Ising model on the pyrochlore lattice, with J₁, J₂ and J₄

The infinite pyrochlore lattice has sites (0,0,0), (1,1,0), (1,0,1), (0,1,1), repeated with periods (2,2,0), (2,0,2) and (0,2,2), with metric R² = x² + y² + z². Each site has a spin σ = ±1, and H = Σ J σᵢσⱼ, counting each pair once, with couplings labelled by symmetry class.

class | R² | example | pairs per site
1 | 2 | (0,0,0) to (1,1,0) | 3
2 | 6 | (0,0,0) to (2,−1,1) | 6
4 | 10 | (0,0,0) to (−3,1,0) | 6

Bound the ground-state energy per site, E₀, for (J₁, J₂, J₄) = (−8, 1, 1), (−5, 2, −1), (1, −1, 1), (5, 1, −1), (5, 2, −1), (4, 2, 1) and (5, −2, −1).

With spatial averages C = ⟨σᵢσⱼ⟩, the energy per site is E = 3J₁C₁ + 6J₂C₂ + 6J₄C₄. An inequality that holds in every state of a small cluster can be averaged over all the cluster's symmetry images. That makes it a linear constraint on these moments in any configuration, periodic or not. Below, a, b, c, … are the values on a cluster's sites, in order, and brackets give the classes of their pairs. Each step adds a constraint that the last optimum violates, and minimizes E again. The steps were picked from a wider search, with the final certificate known.

For (−8, 1, 1), E = −24C₁ + 6C₂ + 6C₄. Term by term, E ≥ −36 at the moments (C₁, C₂, C₄) = (1, −1, −1).
On the triangle a (−1,−1,0), b (0,0,0), c (1,0,1) [ab, bc in class 1; ac in 2], ⟨(a−b+c)²⟩ = 3 − 4C₁ + 2C₂ ≥ 1, as the sum is odd, so L₁ = 1 − 2C₁ + C₂ ≥ 0. It was −2 at the last optimum; now linear programming gives E ≥ −24 at (1, 1, −1).
On the triangle a (3,−1,0), b (0,0,0), c (1,0,1) [bc in 1; ac in 2; ab in 4], (a+b−c)² ≥ 1 gives L₂ = 1 − C₁ − C₂ + C₄ ≥ 0. It was −2; now E ≥ −16 at (1/3, −1/3, −1).
On (0,0,0), (−3,1,0), (0,1,1) [ac in 1; ab, bc in 4], (a+b+c)² ≥ 1 gives L₃ = 1 + C₁ + 2C₄ ≥ 0. It was −2/3; now E ≥ −108/7 at (3/7, −1/7, −5/7).
On the tetrahedron a (0,1,1), b (0,0,0), c (3,−1,0), d (3,2,1) [ab in 1; bc, cd, da in 4], one of a = b, b ≠ c, c ≠ d, d ≠ a must fail. Their failure rates obey (1 − C₁)/2 + 3(1 + C₄)/2 ≥ 1, or L₄ = 2 − C₁ + 3C₄ ≥ 0. It was −4/7; now E ≥ −15 at (1/2, 0, −1/2).
The certificate is E + 15 = (39/4)L₁ + (15/4)L₂ + (3/4)L₄, in which no term is negative. From above, a search of periodic cells suggests σ = −1 only where x + y − z ≡ 0, 6 mod 8 (8-site cell). Per cell 6 of 24, 24 of 48 and 36 of 48 pairs are antiparallel, which matches the optimum, so E₀ = −15.
Relative to the ordering energy (a uniformly random configuration’s energy minus this one’s), 15, the gap went 140%, 60%, 6.7%, 2.9%, 0, and dropping one constraint reopens it to 113% (L₁), 33% (L₂) or 2.9% (L₄). In this structure (1,1,4) and (1,1,0) and their periodic copies can each change at no cost, and no two share a term, so the residual entropy is at least (1/4) ln 2 per site.

For (−5, 2, −1), E = −15C₁ + 12C₂ − 6C₄. With L₁ to L₄, E ≥ −18 at (0, −1, 1).
On the sites of L₂, (a−b+c)² ≥ 1 gives L₅ = 1 − C₁ + C₂ − C₄ ≥ 0. It was −1; now E ≥ −12 at (0, −1, 0).
On (2,2,0), (1,0,1), (3,1,2) [all pairs in class 2], (a+b+c)² ≥ 1 gives L₆ = 1 + 3C₂ ≥ 0. It was −2; now E ≥ −11 at (1/3, −1/3, 1/3).
The certificate is E + 11 = (9/2)L₁ + 6L₅ + (1/2)L₆. Take σ = −1 only where y ≡ 0, 1 mod 4 (8-site cell). Per cell 8 of 24, 32 of 48 and 16 of 48 pairs are antiparallel, which matches the optimum, so E₀ = −11.
Relative to the ordering energy, 11, the gap went 64%, 9.1%, 0, and dropping one constraint reopens it to 55% (L₁), 36% (L₅) or 9.1% (L₆). For general couplings the multipliers are (6J₄ − 3J₁)/2 on L₁, −6J₄ on L₅ and (J₁ + 4J₂ + 2J₄)/2 on L₆. Varying J₂ alone, the proof holds for J₂ ≥ 7/4. Below 7/4 the structure is beaten by σ = +1 everywhere, with moments (1, 1, 1).

For (1, −1, 1), E = 3C₁ − 6C₂ + 6C₄. With L₁ to L₆, E ≥ −9 at (−1, 1, 0).
On (2,1,−1), (3,−1,0), (0,0,0) [ab, ac in 2; bc in 4], (b+c−a)² ≥ 1 gives L₇ = 1 − 2C₂ + C₄ ≥ 0. It was −1; now E ≥ −6 at (−1, 1/2, 0).
On (0,0,0), (1,1,0), (1,0,1) [all pairs in class 1], (a+b+c)² ≥ 1 gives L₈ = 1 + 3C₁ ≥ 0. It was −2; now E ≥ −5 at (−1/3, 1/3, −1/3).
The certificate is E + 5 = (3/2)L₃ + 3L₇ + (1/2)L₈. Take σ = −1 only where 2x + y ≡ 0, 3 mod 4 (8-site cell). Per cell 16 of 24, 16 of 48 and 32 of 48 pairs are antiparallel, which matches the optimum, so E₀ = −5.
Relative to the ordering energy, 5, the gap went 80%, 20%, 0, and dropping one constraint reopens it to 27% (L₃), 80% (L₇) or 20% (L₈). As C₄ = −1/3 + (1/2)L₃ − (1/6)L₈, any configuration within ε of E₀ has −1/3 − (1/3)ε ≤ C₄ ≤ −1/3 + (1/3)ε.

For (5, 1, −1), E = 15C₁ + 6C₂ − 6C₄. With L₁ to L₈, E ≥ −13 at (−1/3, −1/3, 1).
On the sites of L₃, (a−b+c)² ≥ 1 gives L₉ = 1 + C₁ − 2C₄ ≥ 0. It was −4/3; now E ≥ −9 at (−1/3, −1/3, 1/3).
On a (1,1,0), b (2,2,0), c (1,0,1), d (0,1,1), e (3,1,2), f (0,2,2) [ab, ac, ad, cd, df in 1; af, bc, bd, be, ce, cf in 2; ae, bf in a further class 3, with R² = 8; de, ef in 4], ⟨(a+b+c+2d−e+f)²⟩ = 9 + 16C₁ + 6C₂ − 6C₄ ≥ 1, so L₁₀ = 4 + 8C₁ + 3C₂ − 3C₄ ≥ 0. It was −2/3; now E ≥ −101/13 at (−3/13, −1/3, 5/13).
On a (4,0,0), b (1,1,0), c (2,2,0), d (1,0,1), e (3,2,1), f (2,0,2) [bc, bd, ce, df in 1; ae, be, bf, cd, ef in 2; ac, af, cf, de in 3; ab, ad in 4], ⟨(2b+c+d+e+f−a)²⟩ = 9 + 12C₁ + 10C₂ − 6C₄ ≥ 1, so L₁₁ = 4 + 6C₁ + 5C₂ − 3C₄ ≥ 0. It was −8/39; now E ≥ −147/19 at (−5/19, −5/19, 7/19).
On a (3,0,−1), b (3,−1,0), c (4,0,0), d (1,1,0), e (2,2,0), f (1,0,1), g (3,2,1), k (2,0,2), l (3,1,2) [ab, ac, bc, de, df, eg, fk, gl, kl in 1; ad, ae, bf, bk, cg, cl, dg, dk, ef, el, fl, gk in 2; af, ag, bd, bl, ce, ck, dl, ek, fg in 3; ak, al, be, bg, cd, cf in 4], ⟨(2d+2e+2f+2g+2k+2l−a−b−c)²⟩ = 27 + 54C₁ + 24C₂ − 24C₄ ≥ 1, so L₁₂ = 13 + 27C₁ + 12C₂ − 12C₄ ≥ 0. It was −32/19; now E ≥ −7 at (−1/3, −1/3, 0).
The certificate is E + 7 = (1/2)L₈ + (1/2)L₁₂. Take σ = −1 only at (0,0,0), (1,5,0), (1,0,1), (3,2,1), (2,3,1), (0,5,1), (0,2,2), (1,3,2), with periods (2,0,2), (2,4,−2), (−2,4,2) (16-site cell). Per cell 32 of 48, 48 of 96 and 32 of 96 pairs are antiparallel, and the moments are (−1/3, 0, 1/3), so E₀ = −7.
Relative to the ordering energy, 7, the gap went 86%, 29%, 11%, 11%, 0, and dropping one constraint reopens it to 5.7% (L₈) or 11% (L₁₂). The simpler choice of σ = −1 only where y ≡ 1 mod 2 (4-site cell) has moments (−1/3, −1/3, −1/3), so the certificate's nonzero term is L₁₂ = 4, and it lies (1/2)·4 = 2 above the lower bound.

For (5, 2, −1), E = 15C₁ + 12C₂ − 6C₄. With L₁ to L₁₂, E ≥ −9 at (−1/3, −1/3, 0).
On a (1,1,0), b (1,0,1), c (0,1,1), d (3,2,1), e (2,3,1), f (2,0,2), g (0,2,2), add these lines, whose means follow the arrows:
  3(ab + ac + bc + bf + cg) + de → 16C₁
  3(af + ag + bg + cf) → 12C₂
  −(be + cd + dg + ef) → −4C₄
  2fg − (bd + ce) → 0, in class 3
Over 2⁷ states the least sum is −8, so L₁₃ = 2 + 4C₁ + 3C₂ − C₄ ≥ 0. It was −1/3; now E ≥ −61/7 at (−1/7, −1/3, 3/7).
On a (1,1,0), b (2,2,0), c (1,0,1), d (0,1,1), e (2,0,2) [ab, ac, ad, cd, ce in 1; ae, bc, bd, de in 2; be in 3], ⟨(a+b+c+d+e)²⟩ = 5 + 10C₁ + 8C₂ + 2C₃ ≥ 1, so 2 + 5C₁ + 4C₂ + C₃ ≥ 0. On a (4,0,0), b (1,1,0), c (2,2,0), d (1,0,1), e (4,1,1) [ae, bc, bd in 1; cd, ce in 2; ac in 3; ab, ad, be, de in 4], ⟨(b+c+d−a−e)²⟩ = 5 + 6C₁ − 8C₄ − 2C₃ ≥ 1, so 2 + 3C₁ − 4C₄ − C₃ ≥ 0. Adding these two cancels C₃ and leaves 4 + 8C₁ + 4C₂ − 4C₄ ≥ 0, or L₁₄ = 1 + 2C₁ + C₂ − C₄ ≥ 0. It was −1/21; now E ≥ −17/2 at (−1/6, −1/3, 1/3).
The certificate is E + 17/2 = L₆ + (3/2)L₁₃ + (9/2)L₁₄. Take σ = −1 only at (1,0,−3), (−1,1,−2), (0,2,−2), (1,3,−2), (0,0,0), (1,1,0), (0,4,0), (1,5,0), (0,1,1), (1,4,1), (0,−1,3), (−1,0,3), (1,2,3), (0,3,3), (0,1,5), (0,2,6), with periods (2,−2,0), (4,4,0), (2,2,8) (32-site cell). Per cell 56 of 96, 128 of 192 and 64 of 192 pairs are antiparallel, which matches the optimum, so E₀ = −17/2.
Relative to the ordering energy, 17/2, the gap went 5.9%, 2.5%, 0, and dropping one constraint reopens it to 5.9% (L₆), 5.9% (L₁₃) or 2.5% (L₁₄). For general couplings the multipliers are 2J₂ − J₁ − 2J₄ on L₆, (3J₁ + 12J₄)/2 on L₁₃ and (−3J₁ − 24J₄)/2 on L₁₄. Varying J₂ alone, the proof holds for J₂ ≥ 3/2.

For (4, 2, 1), E = 12C₁ + 12C₂ + 6C₄. With L₁ to L₁₄, E ≥ −10 at (−1/3, −1/3, −1/3).
The certificate is E + 10 = 3L₃ + 4L₆ + 3L₈. Take σ = −1 only where y ≡ 1 mod 2 (4-site cell). Per cell 8 of 12, 16 of 24 and 16 of 24 pairs are antiparallel, which matches the optimum, so E₀ = −10.
Relative to the ordering energy, 10, dropping one constraint reopens the gap to 27% (L₃) or 34% (L₆). Dropping just L₈ costs nothing. For general couplings the multipliers are 3J₄ on L₃, 2J₂ on L₆ and J₁ − J₄ on L₈. Varying J₂ alone, the proof holds for J₂ ≥ 0. Below 0 the structure is beaten by σ = −1 only where 2x + y ≡ 0, 3 mod 4 (8-site cell), with moments (−1/3, 1/3, −1/3).

For (5, −2, −1), E = 15C₁ − 12C₂ − 6C₄. With L₁ to L₁₄, E ≥ −15 at (−1/3, 2/3, 1/3).
On (0,0,0), (1,1,0), (2,−1,1) [ab in 1; ac, bc in 2], (a+b−c)² ≥ 1 gives L₁₅ = 1 + C₁ − 2C₂ ≥ 0. It was −2/3; now E ≥ −11 at (−1/3, 1/3, 1/3).
On a (2,1,−1), b (0,0,0), c (2,2,0), d (1,0,1), e (0,1,1) [ac, bd, be, de in 1; ab, ad, cd, ce in 2; ae, bc in a further class 3′, with R² = 8], ⟨(b+d+e−a−c)²⟩ = 5 + 8C₁ − 8C₂ − 4C₃′ ≥ 1, so 1 + 2C₁ − 2C₂ − C₃′ ≥ 0. On a (3,0,−1), b (3,−1,0), c (0,0,0), d (2,2,0), e (2,0,2) [ab in 1; ad, be in 2; de in 3; cd, ce in 3′; ac, ae, bc, bd in 4], ⟨(c+d+e−a−b)²⟩ = 5 + 2C₁ − 4C₂ − 8C₄ + 2C₃ + 4C₃′ ≥ 1, so 2 + C₁ − 2C₂ − 4C₄ + C₃ + 2C₃′ ≥ 0. On a (3,0,−1), b (3,−1,0), c (0,0,0), d (1,1,0), e (2,2,0), f (1,0,1), g (2,0,2) [ab, cd, cf, de, df, fg in 1; ad, ae, bf, bg, dg, ef in 2; af, bd, eg in 3; ce, cg in 3′; ac, ag, bc, be in 4], ⟨(c+d+e+f+g−a−b)²⟩ = 7 + 12C₁ − 4C₂ − 8C₄ − 2C₃ + 4C₃′ ≥ 1, so 3 + 6C₁ − 2C₂ − 4C₄ − C₃ + 2C₃′ ≥ 0. Adding these three with weights 4, 1 and 1 cancels C₃ and C₃′ and leaves L₁₆ = 9 + 15C₁ − 12C₂ − 8C₄ ≥ 0. It was −8/3; now E ≥ −9 at (−1/3, 1/3, 0).
The certificate is E + 9 = (3/4)L₈ + (3/2)L₁₅ + (3/4)L₁₆. Take σ = −1 only at (0,0,0), (1,1,0), (2,0,2), (3,1,2), (1,2,3), (0,3,3), (1,0,5), (0,1,5), with periods (4,0,0), (0,4,0), (2,2,4) (16-site cell). Per cell 32 of 48, 32 of 96 and 48 of 96 pairs are antiparallel, which matches the optimum, so E₀ = −9.
Relative to the ordering energy, 9, the gap went 67%, 22%, 0, and dropping one constraint reopens it to 5.1% (L₈), 3.2% (L₁₅) or 22% (L₁₆). As C₂ = 1/3 + (1/6)L₈ − (1/2)L₁₅, any configuration within ε of E₀ has 1/3 − (1/3)ε ≤ C₂ ≤ 1/3 + (2/9)ε.

The searches whose results were kept took 2 s.